⁴⁷Ti in the f7/2–p3/2 shell model with pairing and quadrupole forces, spin 1/2

⁴⁷Ti is modelled as two protons and five neutrons outside an inert ⁴⁰Ca core, in the finite basis of the orbits 0f7/2 and 1p3/2 at ε = 0 and 2.1 MeV. They interact only through isovector pairing of time-reversed states, with G = 0.4 MeV (so that a J = 0 pair in one orbit gains (j + ½)G), and the force −0.06 MeV·(r₁r₂/b²)² P₂(cos θ₁₂) between distinct nucleons, for oscillator orbitals of length b. Bound E, the lowest of the 200 levels with spin I = 1/2.

Bounds are rounded outwards (lower ones down, upper ones up). Gaps come from the printed numbers, and each set of other percentages is rounded to sum to 100%, counting any unlisted rest.

Diagonal elements of the interaction V, in MeV:
f7/2–f7/2, J = 0…7: −1.89, −0.23, −0.14, −0.01, 0.10, 0.15, 0.10, −0.14
f7/2–p3/2, J = 2…5: −0.17, 0.03, 0.24, −0.30 (T = 0) and −0.18, 0.09, 0.06, 0.14 (T = 1)
p3/2–p3/2, J = 0…3: −1.04, −0.05, 0.15, −0.05
Between J = 0 pairs in f7/2, p3/2, V ≈ [−1.89, −1.44; −1.44, −1.04].

Average over all determinants of protons (f7/2)², neutrons (f7/2)⁵. Pair counts times means of the unrounded V, isospin 0 then 1, are 5.625·(−0.0321) + 15.375·(−0.0158) for f7/2–f7/2. With Σε = 0, this centroid, taken without regard to spin, is −0.42.

H is the sum over 21 pairs of V + (ε₁ + ε₂)/6, whose lowest eigenvalues, with their (J, T), are at least −2.748 (0, 1), −0.310 (1, 0), −0.224 (2, 1) and −0.152 (3, 0). So E ≥ 21·(−2.748) ≥ −57.71. By Sasaki's bound one pair state holds at most (7 − 1)/2 = 3 pairs, so filling the multiplets gives E ≥ 9·(−2.748) + 9·(−0.310) + 3·(−0.224) ≥ −28.20.

Minimizing ⟨H⟩ over two-body density matrices that obey necessary conditions gives a lower bound. Coupled to good angular momentum, the matrix has 30 entries, with ⟨I²⟩ = 3/4 and ⟨T²⟩ ≥ 15/4. D, Q and G require ⟨O†O⟩ ≥ 0 for O = aa, a†a† and a†a, and T1 and T2 require ⟨O†O + OO†⟩ ≥ 0 for a†a†a† and a†a†a, in blocks labelled by the rank and isospin of O. Where a row's optimum clearly violates a block not yet imposed, one is named. The last row gives up isospin averaging, to fix exactly Z = 2 valence protons.
conditions | blocks, largest size | E ≥ | gap | violated eigenvalue | time
D | 12, 3 | −33.66 | 1546% | G(1, 0): −1.4 | 10 ms
DQ | 24, 3 | −33.66 | 1546% | G(1, 0): −1.4 | 20 ms
DG | 28, 4 | −8.61 | 305% | T2(9/2, 1/2): −0.087 | 20 ms
DQG | 40, 4 | −8.61 | 305% | T2(9/2, 1/2): −0.087 | 30 ms
+T1 | 58, 12 | −8.61 | 305% | T2(9/2, 1/2): −0.087 | 60 ms
+T2 | 79, 34 | −6.96 | 224% | – | 0.2 s
+sharp Z | 86, 68 | −6.52 | 202% | – | 1 s
From above, diagonalization (4,546 states, 0.9 s) gives −2.44. So −6.52 ≤ E ≤ −2.44 MeV, with the lower bound from the +sharp Z row, whose own certificate isn't printed. Gaps to that upper bound are shares of 2.02 MeV, the trial state's gain below the centroid.

In the trial state, the DQG certificate's squares make up its gap of 6.17 MeV (G 70%, D 30%). Of its 16 G blocks, these matter most. Listed, from unrounded values, are the lowest eigenvalue at the DQ optimum, the MeV lost if the block is dropped, its squares' value in the trial state, and the main transitions in its leading square.
block | eigenvalue | loss | value | transitions
(3, 0) | −1.42 | 2.0 | 1.33 | 67% p3/2→p3/2, 26% f7/2→f7/2, 6% p3/2→f7/2
(5, 0) | −0.87 | 1.6 | 1.21 | 66% p3/2→f7/2, 17% f7/2→f7/2, 17% f7/2→p3/2
(7, 0) | −0.49 | 0.69 | 1.47 | 100% f7/2→f7/2
(1, 0) | −1.42 | 0.20 | 0.06 | 84% p3/2→p3/2, 16% f7/2→f7/2
(4, 0) | −0.87 | 0.10 | 0.17 | 79% p3/2→f7/2, 20% f7/2→p3/2
(2, 0) | −0.87 | 0.028 | 0.10 | 72% p3/2→f7/2, 27% f7/2→p3/2

The orbits' occupations (uncertified), and the number of pairs in the fullest J = 0 isotriplet:
optimum | f7/2 | p3/2 | pairs
DQ | 4.73 | 2.27 | 13.09
DQG | 6.02 | 0.98 | 2.90
+T1 | 6.02 | 0.98 | 2.90
+T2 | 6.31 | 0.69 | 2.71
diagonalization | 6.64 | 0.36 | 1.11

The lowest level of each of these spins, with the same H, has these two lower bounds and upper bound:
I | DQG | +T2, proton number fixed exactly | E ≤
1/2 | −8.61 | −6.52 | −2.44
3/2 | −8.57 | −6.44 | −3.73
5/2 | −8.51 | −6.32 | −3.82
7/2 | −8.42 | −6.14 | −4.98
9/2 | −8.31 | −5.90 | −3.27
11/2 | −8.17 | −5.59 | −3.38
13/2 | −7.99 | −5.21 | −2.43
These figures can't order I = 1/2, 3/2, 5/2, 9/2, 11/2 or 13/2 against I = 7/2.